Lowest energy at 1 flux quantum per cell in a rectangular lattice with plane group pm

A spinless charge in the infinite plane has H = (−i∇ − A)² + V, with

V = −0.1 C₁ − 0.1 C₂ + 0.1 C₃
C₁ = cos y
C₂ = sin y
C₃ = cos x cos y

The coordinates are the phases bᵢ·r of the cell's reciprocal basis, so ∇² = ∂x² + 2∂y², with energies in units of ħ²b₁²/2m. Reciprocal vectors G = (h, j) have integer entries, and |G|² = h² + 2j². Lengths are in units of 1/b₁. The field B = curl A is uniform, and B times the cell's area is 2π × 1. Bound the bottom E₀ of the spectrum.

Bounds are rounded outwards (lower ones down, upper ones up) unless marked ≈, and the factors exp(−X/2) and √(1 − exp(−X)) below are rounded up. Percentages come from the printed numbers.

The cell's area is 4π²/√2, so B ≈ 0.2250791, and without V the Landau levels are (2n + 1)B. Term by term V ≥ −(0.1×1 + 0.1×1 + 0.1×1) = −0.3, and subdividing the cell proves V ≥ v = −0.224. Hence E₀ ≥ B + v ≥ 0.0010. By the diamagnetic inequality, E₀ is also at least its value with no field, which plane waves put above −0.0059. To mix the two, let K = (−i∇ − A)² ≥ B and write H = 0.8K + (0.2K + V). The bracket is at least the bottom of −0.2∇² + V, which plane waves put above −0.0286. So E₀ ≥ 0.8B − 0.0286 ≥ 0.1514, better than either.

Let P project on the lowest Landau level. It turns a wave exp(iG·r) into exp(−X/2) times a unitary, with X = |G|²/2B. These are the waves of V and V²:

wave | G² | sum of coefficients' sizes ≤ | X | exp(−X/2) ≤
C₁ | 2 | 1 | 4.44 | 0.109
C₂ | 2 | 1 | 4.44 | 0.109
C₃ | 3 | 1 | 6.66 | 0.036
C₄ = cos x | 1 | 1 | 2.22 | 0.330
C₅ = cos 2x | 4 | 1 | 8.89 | 0.012
C₆ = cos 2y | 8 | 1 | 17.8 | 0.001
C₇ = sin 2y | 8 | 1 | 17.8 | 0.001
C₈ = cos x cos 2y | 9 | 1 | 20.0 | 0.001
C₉ = cos x sin 2y | 9 | 1 | 20.0 | 0.001
C₁₀ = cos 2x cos 2y | 12 | 1 | 26.7 | 0.001

So ‖PVP‖ ≤ 0.1×0.109 + 0.1×0.109 + 0.1×0.036 = 0.0254. Each wave leaks out of the level with amplitude √(1 − exp(−X)), so the squared coupling to higher levels is at most (0.1×0.995 + 0.1×0.995 + 0.1×1)² ≤ 0.0895. It's also at most ‖PV²P‖, and
V² = 0.0125 − 0.01 C₄ + 0.0025 C₅ + 0.0025 C₆ + 0.01 C₇ − 0.01 C₈ − 0.01 C₉ + 0.0025 C₁₀
makes that at most 0.0125 + 0.01×0.33 + 0.0025×0.012 + 0.0025×0.001 + 0.01×0.001 + 0.01×0.001 + 0.01×0.001 + 0.0025×0.001 ≤ 0.0159. The two blocks of H are at least B − 0.0254 ≥ 0.19967 and 3B + v ≥ 0.45123. The 2×2 matrix with that diagonal and squared coupling 0.0159 gives E₀ ≥ 0.1473, which is no improvement. From above, the level's Gaussian state damps each wave by exp(−X). Centred at (1, 1/6)π, where C₁ ≈ 0.87, C₂ ≈ 0.50 and C₃ ≈ −0.87, it gives E₀ ≤ 0.2234.

The unitaries for (1, 0) and (0, 1) commute up to exp(±2πi × 1), so they reduce to plain phases exp(iθ₁) and exp(iθ₂). Now let P keep N levels. At each θ, Ritz's method gives an upper bound. Any E < (2N + 1)B + v is a lower one if no eigenvalue falls below it on subtracting [PV²P − (PVP)²]/[(2N + 1)B + v − E] (Schur). The best state's energy is stationary in θ, so a grid of half-spacing δ misses it by at most ½Σ|V(G)|(|h| + |j|)²δ² ≈ 0.271δ², an allowance that the lower bounds include.

N | (2N + 1)B + v | E₀ ≥ | E₀ ≤ | width/(B − E₀) | allowance for θ | time
1 | 0.45 | 0.1576 | 0.2071 | 211% | 0.00092 | 0.5 s
2 | 0.90 | 0.1899 | 0.2071 | 73% | 0.00010 | 1.3 s
4 | 1.80 | 0.1998 | 0.2038 | 17% | 0.00010 | 1.6 s
8 | 3.60 | 0.20141 | 0.20232 | 3.9% | 1.1×10⁻⁵ | 1.9 s
32 | 14.41 | 0.201568 | 0.201580 | 0.051% | 1.1×10⁻⁵ | 2.6 s

So 0.201568 ≤ E₀ ≤ 0.201580, and the lattice lowers the energy by between 0.023499 and 0.023512. The lowest level's upper bound alone finds 77% of the proved 0.023499. At other fields:

flux quanta | B | E₀ | B − E₀
0 | 0 | [−0.0059, −0.0058] | [0.0058, 0.0059]
1 | 0.2250791 | [0.201568, 0.201580] | [0.023499, 0.023512]
2 | 0.45016 | [0.3971, 0.3972] | [0.0529, 0.0531]